Classical Heisenberg spins on the triangular lattice, with J₁, J₂, J₄, J₅ and J₆

The infinite triangular lattice consists of the integer points (x, y), with metric R² = x² + xy + y². Each site has a classical unit vector S in three dimensions, and H = Σ J Sᵢ·Sⱼ, counting each pair once, with couplings labelled by symmetry class.

class | R² | example | pairs per site
1 | 1 | (0,0) to (1,0) | 3
2 | 3 | (0,0) to (1,1) | 3
4 | 7 | (0,0) to (2,1) | 6
5 | 9 | (0,0) to (3,0) | 3
6 | 12 | (0,0) to (2,2) | 3

Bound the ground-state energy per site, E₀, for (J₁, J₂, J₄, J₅, J₆) = (−12, −5, 1, −1, 2), (10, 1, −1, 1, 1), (8, 4, −3, −3, −2) and (10, −2, −1, −2, 1).

Decimal bounds are rounded outwards (lower ones down, upper ones up). The field that saturates the spins is rounded up, and gaps come from the printed bounds.

The Luttinger–Tisza method relaxes |S| = 1 on every site to ⟨|S|²⟩ = 1 on average. The energy is then a quadratic form in Fourier modes, so E₀ ≥ min λ(k), where λ is Λ = ½ Σ J e^(ik·r), summed over the separations r. Here k·r = ux + vy.
Λ = J₁(cos u + cos(u−v) + cos v) + J₂(cos(2u−v) + cos(u+v) + cos(u−2v)) + J₄(cos(3u−v) + cos(3u−2v) + cos(2u+v) + cos(2u−3v) + cos(u+2v) + cos(u−3v)) + J₅(cos 3u + cos(3u−3v) + cos 3v) + J₆(cos(4u−2v) + cos(2u+2v) + cos(2u−4v))

Symmetric points of the zone give:
k₁ = (0°, 0°): 3J₁ + 3J₂ + 6J₄ + 3J₅ + 3J₆
k₂ = (180°, 0°): 3J₆ − J₁ − J₂ − 2J₄ − J₅
k₃ = (−120°, 120°): (6J₂ + 6J₅ + 6J₆ − 3J₁ − 6J₄)/2

For (−12, −5, 1, −1, 2), in terms of each class's mean C = ⟨Sᵢ·Sⱼ⟩, the energy per site is E = −36C₁ − 15C₂ + 6C₄ − 3C₅ + 6C₆ ≥ −66. A squared sum of the spins a, b, c, … of a cluster is never negative, and averaging it over the cluster's symmetry images constrains these means. Brackets give the classes of its pairs. Elaborate squares can do better than simple ones, but are listed only where they match the best bound from λ.
On the rhombus a (1,−1), b (−1,0), c (2,0), d (0,1) [ab, ac, ad, bd, cd in class 2; bc in 5], ⟨|a − b − c + d|²⟩ = 4 − 6C₂ + 2C₅, so L₁ = 2 − 3C₂ + C₅ ≥ 0.
On the rectangle a (0,0), b (3,0), c (−1,2), d (2,2) [ac, bd in 2; ab, cd in 5; ad, bc in 6], ⟨|b + c − a − d|²⟩ = 4 − 4C₂ − 4C₅ + 4C₆, so L₂ = 1 − C₂ − C₅ + C₆ ≥ 0.
On the parallelogram a (−1,0), b (0,0), c (0,1), d (1,1) [ab, bc, cd in 1; ac, bd in 2; ad in 4], ⟨|b + c − a − d|²⟩ = 4 − 2C₁ − 4C₂ + 2C₄, so L₃ = 2 − C₁ − 2C₂ + C₄ ≥ 0.
On the rhombus a (0,0), b (1,0), c (0,1), d (1,1) [ab, ac, bc, bd, cd in 1; ad in 2], ⟨|b + c − a − d|²⟩ = 4 − 6C₁ + 2C₂, so L₄ = 2 − 3C₁ + C₂ ≥ 0.
On the centred triangle a (0,0), b (3,0), c (1,1), d (0,3) [ac, bc, cd in 2; ab, ad, bd in 5], L₅ = ⟨|a + b − 2c + d|²⟩ = 7 − 12C₂ + 6C₅ ≥ 0. So E + 127/3 = L₁ + 6L₂ + 6L₃ + 10L₄ + (1/3)L₅ ≥ 0.
In floating point, λ = −42, 22, 3 at the symmetric points. A numerical search suggests the line k = (q, 0). Along it, with t = cos q, λ = 16t⁴ − 14t² − 32t − 12, which is least at t = 0.9749. The least found is −42.0497, at k = (12.9°, 0°). A grid of N steps along each reciprocal period misses at most B(2π/N)²/8, where B sums bounds on Λ's second derivatives in those phases. With B = 296, the grids N = 8, 64, 8192 (refined only where needed, in interval arithmetic) have the least λ = −42, −42.0470, −42.0497, and so prove E₀ ≥ −64.9, −42.41, −42.0498, in 0.2 s.
Coplanar spins at azimuth k·r on the site at r, with k = (12.9°, 0°), all at polar angle 90° (as whenever none is given), have C = (0.983174, 0.949947, 0.885170, 0.853620, 0.807262) and E ≤ −42.0497. So −42.0498 ≤ E₀ ≤ −42.0497. Relative to the size of the upper bound, the gaps were 57% (bonds), 0.67% (squares) and 0.00024% (Luttinger–Tisza, all from the grid and rounding).

For (10, 1, −1, 1, 1), E = 30C₁ + 3C₂ − 6C₄ + 3C₅ + 3C₆ ≥ −45.
On (2,−2), (−2,0), (0,2) [all pairs in class 6], ⟨|a + b + c|²⟩ = 3 + 6C₆, so L₆ = 1 + 2C₆ ≥ 0.
On the sites of L₄, ⟨|a + b + c + d|²⟩ = 4 + 10C₁ + 2C₂, so L₇ = 2 + 5C₁ + C₂ ≥ 0.
On a (−1,−1), b (0,0), c (1,0), d (0,1) [bc, bd, cd in 1; ab in 2; ac, ad in 4], ⟨|b + c + d − a|²⟩ = 4 + 6C₁ − 2C₂ − 4C₄, so L₈ = 2 + 3C₁ − C₂ − 2C₄ ≥ 0.
On the sites of L₅, ⟨|a + b − c + d|²⟩ = 4 − 6C₂ + 6C₅, so L₉ = 2 − 3C₂ + 3C₅ ≥ 0.
On the regular hexagon a (2,−1), b (0,0), c (3,0), d (−1,2), e (2,2), f (0,3) [ab, ac, bd, ce, df, ef in 2; ad, ae, bc, bf, cf, de in 5; af, be, cd in 6], ⟨|a + b + c + d + e + f|²⟩ = 6 + 12C₂ + 12C₅ + 6C₆, so L₁₀ = 1 + 2C₂ + 2C₅ + C₆ ≥ 0. So E + 169/10 = (9/10)L₆ + (21/5)L₇ + 3L₈ + (1/5)L₉ + (6/5)L₁₀ ≥ 0.
Here λ = 33, −7, −3 at the symmetric points. A numerical search suggests the line k = (180°, q). Along it, with t = cos 2q, λ = 2t² + 3t − 12, which is least at t = −3/4, where it is −105/8. The least found is −105/8, at k = (180°, 69.3°). With B = 192, the grids N = 8, 64, 8192 have the least λ = −13, −13.1213, −105/8, and so prove E₀ ≥ −27.9, −13.36, −13.1251.
Coplanar spins with k = (180°, 69.3°) have C = (−1/3, 0.2500, 0.2500, −1/3, −0.4583) and E ≤ −13.1249. So −13.1251 ≤ E₀ ≤ −13.1249. The gaps were 243% (bonds), 29% (squares) and 0.0015% (Luttinger–Tisza, all from the grid and rounding). The lower bound used only ⟨|S|²⟩ = 1, so it holds for every mode. The uniform mode has eigenvalue 33, so at magnetization M, E ≥ −13.1251 + 46.1251M², and a field h ≥ 92.26, which adds −hM, saturates the spins.

For (8, 4, −3, −3, −2), E = 24C₁ + 12C₂ − 18C₄ − 9C₅ − 6C₆ ≥ −69.
On a (0,0), b (1,0), c (2,0), d (0,1), e (1,1), f (2,2) [ab, ad, bc, bd, be, ce, de in 1; ae, cd, ef in 2; ac, cf in a further class 3, with R² = 4; bf, df in 4; af in 6], ⟨|a + b + c + d + e − f|²⟩ = 6 + 14C₁ + 2C₂ − 4C₄ − 2C₆, so L₁₁ = 3 + 7C₁ + C₂ − 2C₄ − C₆ ≥ 0.
On a (2,−1), b (−1,0), c (0,0), d (1,1) [bc in 1; ac, ad, cd in 2; ab, bd in 4], ⟨|a − b + c + d|²⟩ = 4 − 2C₁ + 6C₂ − 4C₄, so L₁₂ = 2 − C₁ + 3C₂ − 2C₄ ≥ 0.
On a (0,−1), b (−1,0), c (1,0), d (2,0), e (1,1), f (0,2) [ab, cd, ce, de, ef in 1; ac, cf in 2; bc, df in 3; ad, ae, be, bf in 4; af, bd in 5], ⟨|c + d + e + f − a − b|²⟩ = 6 + 10C₁ − 8C₄ − 4C₅, so L₁₃ = 3 + 5C₁ − 4C₄ − 2C₅ ≥ 0.
On the sites of L₁, ⟨|a + b + c + d|²⟩ = 4 + 10C₂ + 2C₅, so L₁₄ = 2 + 5C₂ + C₅ ≥ 0.
On a (0,0), b (3,0), c (0,1), d (−1,2), e (2,2) [ac, cd in 1; ad, be in 2; bc, ce in 4; ab, de in 5; ae, bd in 6], L₁₅ = ⟨|a − b + c + d − e|²⟩ = 5 + 4C₁ + 4C₂ − 4C₄ − 4C₅ − 4C₆ ≥ 0. So E + 2796/143 = (150/143)L₁₁ + (81/143)L₁₂ + (27/11)L₁₃ + (123/143)L₁₄ + (177/143)L₁₅ ≥ 0.
Here λ = 3, −9, −6 at the symmetric points. A numerical search suggests the line k = (q, 0). Along it, with t = cos q, λ = −16t⁴ − 48t³ + 4t² + 54t + 9, which is least at t = −0.6982. The least found is −14.2178, at k = (134.3°, 0°). With B = 452, the grids N = 8, 64, 8192 have the least λ = −14.2132, −14.2132, −14.2178, and so prove E₀ ≥ −49.1, −14.76, −14.2179.
Coplanar spins with k = (134.3°, 0°) have C = (−0.132277, −0.473754, 0.003232, 0.821695, −0.349223) and E ≤ −14.2177. So −14.2179 ≤ E₀ ≤ −14.2177. The gaps were 385% (bonds), 38% (squares) and 0.0014% (Luttinger–Tisza, all from the grid and rounding).

For (10, −2, −1, −2, 1), E = 30C₁ − 6C₂ − 6C₄ − 6C₅ + 3C₆ ≥ −51.
On the sites of L₄, ⟨|a + 2b + 2c + d|²⟩ = 10 + 24C₁ + 2C₂, so L₁₆ = 5 + 12C₁ + C₂ ≥ 0.
On the sites of L₈, L₁₇ = ⟨|2b + c + d − a|²⟩ = 7 + 10C₁ − 4C₂ − 4C₄ ≥ 0.
On a (0,−1), b (−1,0), c (1,0), d (2,0), e (0,2) [ab, cd in 1; ac, ce in 2; bc, de in 3; ad, be in 4; ae, bd in 5], ⟨|2a + 2b − c − 2d − e|²⟩ = 14 + 12C₁ − 2C₂ − 12C₄ − 12C₅, so L₁₈ = 7 + 6C₁ − C₂ − 6C₄ − 6C₅ ≥ 0. So E + 21 = (27/49)L₁ + 3L₂ + (83/49)L₁₆ + (30/49)L₁₇ + (29/49)L₁₈ ≥ 0.
Here λ = 15, −1, −21 at the symmetric points. The least found is −21, at k₃.
Coplanar spins with k = (120°, −120°) have C = (−1/2, 1, −1/2, 1, 1) and E = −21. So E₀ = −21. The gaps were 143% (bonds) and 0 (squares).